The order of the low levels of two electrons on charges 5/2 and 5/4 at R = 1.25 bohr

Two electrons move in the continuum around fixed point charges: X(1) and X(2) are a distance R apart, where R = 1.25. In atomic units Ĥ = h₁ + h₂ + 1/r₁₂, with h = −∇²/2 − (5/2)/r_X(1) − (5/4)/r_X(2). Energies omit the Coulomb energy among the centres, (25/8)/1.25 = 2.5. The point group is C∞v, of whose rotations about the z axis only multiples of 45° are used to sort the states. Levels are numbered 1¹Σ⁺, 2¹Σ⁺, … in each sector. How much of their order can be proved?

Bounds are rounded outwards (lower ones down, upper ones up). Gaps come from the printed numbers.

The states of h below −0.35 are counted by the eigenvalues above 1 of its Birman–Schwinger kernel. Expanding that in 1300 Sturmians, with a bound on the rest, shows that eigenvalue number 31 is at most 0.924, so there are only 30: 10×σ + 6×π + 3×δ + φ. Gaussian orbitals |i⟩ approximate those, and 7×σ + 3×π + δ more allow for correlation. Bounds on their residuals prove h ≥ Σ eᵢ|i⟩⟨i| − 0.35(1 − P), where P projects on all 45. These are the main ones used below, with their radius about the centre of charge, their mean inverse distance from each kind of centre (which shows where they sit) and their e:

orbital | √⟨r²⟩ | ⟨1/r_X(1)⟩ | ⟨1/r_X(2)⟩ | e
1σ | 0.767 | 2.45 | 0.89 | −4.167
2σ | 1.31 | 0.95 | 1.50 | −2.168
1π | 1.74 | 0.75 | 0.64 | −1.489
3σ | 2.31 | 0.70 | 0.46 | −1.297
4σ | 3.3 | 0.41 | 0.51 | −0.862
5σ | 2.7 | 0.48 | 0.50 | −0.844
2π | 2.9 | 0.43 | 0.44 | −0.798
1δ | 3.2 | 0.38 | 0.37 | −0.743
3π | 4.0 | 0.36 | 0.32 | −0.701
6σ | 4.7 | 0.34 | 0.26 | −0.633

Without repulsion a configuration has its bare energy, the sum of its e. A state with an electron outside P is only known to lie above −4.167 − 0.35 = −4.517, a ceiling on every bound from these orbitals. Bazley's projection restores part of the repulsion: by Cauchy–Schwarz, 1/r₁₂ is at least the operator that is (Q r₁₂ Q)⁻¹ on a set Q of configurations and 0 elsewhere, so that replacement lowers every level. Here Q holds all 2025 products, and the true Ĥ in the same space gives upper bounds (14 s). Each gap is relative to the level's distance below the one-electron ion at −4.166.

level | leading configuration (uncertified) | its bare energy | lower | upper | gap
1¹Σ⁺ | (1σ)² 95% | −4.167 − 4.167 = −8.334 | −7.016 | −6.946 | 2.5%
1³Σ⁺ | 1σ 2σ 98% | −4.167 − 2.168 = −6.335 | −5.660 | −5.652 | 0.54%
2¹Σ⁺ | 1σ 2σ 91% | −4.167 − 2.168 = −6.335 | −5.471 | −5.430 | 3.2%
1³Π | 1σ 1π 94% | −4.167 − 1.489 = −5.656 | −5.056 | −5.047 | 1.0%
1¹Π | 1σ 1π 87% | −4.167 − 1.489 = −5.656 | −5.000 | −4.984 | 2.0%
2³Σ⁺ | 1σ 3σ 93% | −4.167 − 1.297 = −5.464 | −4.966 | −4.961 | 0.63%
3¹Σ⁺ | 1σ 3σ 84% | −4.167 − 1.297 = −5.464 | −4.913 | −4.900 | 1.8%
3³Σ⁺ | 1σ 4σ 85% | −4.167 − 0.862 = −5.029 | −4.696 | −4.688 | 1.5%
4¹Σ⁺ | 1σ 4σ 77% | −4.167 − 0.862 = −5.029 | −4.670 | −4.654 | 3.3%
4³Σ⁺ | 1σ 5σ 78% | −4.167 − 0.844 = −5.011 | −4.617 | −4.609 | 1.8%
5¹Σ⁺ | 1σ 5σ 78% | −4.167 − 0.844 = −5.011 | −4.612 | −4.603 | 2.1%
2³Π | 1σ 2π 82% | −4.167 − 0.798 = −4.965 | −4.604 | −4.595 | 2.1%
2¹Π | 1σ 2π 80% | −4.167 − 0.798 = −4.965 | −4.600 | −4.590 | 2.4%
1³Δ | 1σ 1δ 84% | −4.167 − 0.743 = −4.910 | −4.578 | −4.570 | 2.0%
1¹Δ | 1σ 1δ 83% | −4.167 − 0.743 = −4.910 | −4.577 | −4.569 | 2.0%
3³Π | 1σ 3π 78% | −4.167 − 0.701 = −4.868 | −4.570 | −4.562 | 2.0%
3¹Π | 1σ 3π 66% | −4.167 − 0.701 = −4.868 | −4.555 | −4.545 | 2.6%
5³Σ⁺ | 1σ 6σ 79% | −4.167 − 0.633 = −4.800 | −4.540 | −4.534 | 1.6%

The same calculation puts every other level at −4.525 or above, so exactly 5·1 + 4·2 + 5·3 + 4·6 = 52 states lie lower, counting each level's spin and spatial degeneracy. The proved order is 1¹Σ⁺ < 1³Σ⁺ < 2¹Σ⁺ < 1³Π < 1¹Π < 2³Σ⁺ < 3¹Σ⁺ < 3³Σ⁺ < 4¹Σ⁺ < {4³Σ⁺, 5¹Σ⁺, 2³Π, 2¹Π} < {1³Δ, 1¹Δ, 3³Π} < 3¹Π < 5³Σ⁺, with chains of overlapping enclosures in braces. Within braces, 4³Σ⁺ lies below 2³Π and 2¹Π; 5¹Σ⁺ lies below 2¹Π.

Separate Temple–Lehmann bounds with correlated Gaussians narrow 1¹Σ⁺ to [−6.95193794, −6.95193272], 1³Σ⁺ to [−5.6531225, −5.6530710], 2¹Σ⁺ to [−5.43540, −5.43519] and 1³Π to [−5.048992, −5.048828].

Where one configuration makes up at least half of both a triplet and a singlet of the same symmetry, the best of these enclosures test Hund's rule. The means are those of the pure configuration in each spin:

configuration | levels | ⟨r₁₂⟩ | ⟨1/r₁₂⟩ | singlet − triplet | lower level
1σ 2σ | 1³Σ⁺, 2¹Σ⁺ | 1.63, 1.40 | 0.710, 0.982 | [0.2176710, 0.2179325] | triplet
1σ 1π | 1³Π, 1¹Π | 1.81, 1.67 | 0.657, 0.785 | [0.048828, 0.064992] | triplet
1σ 3σ | 2³Σ⁺, 3¹Σ⁺ | 2.17, 2.12 | 0.544, 0.660 | [0.048, 0.066] | triplet
1σ 4σ | 3³Σ⁺, 4¹Σ⁺ | 3.28, 3.27 | 0.369, 0.406 | [0.018, 0.042] | triplet
1σ 5σ | 4³Σ⁺, 5¹Σ⁺ | 2.67, 2.65 | 0.456, 0.484 | [−0.003, 0.014] | undecided
1σ 2π | 2³Π, 2¹Π | 2.87, 2.86 | 0.416, 0.430 | [−0.005, 0.014] | undecided
1σ 1δ | 1³Δ, 1¹Δ | 3.06, 3.06 | 0.382, 0.386 | [−0.007, 0.009] | undecided
1σ 3π | 3³Π, 3¹Π | 3.78, 3.76 | 0.335, 0.366 | [0.007, 0.025] | triplet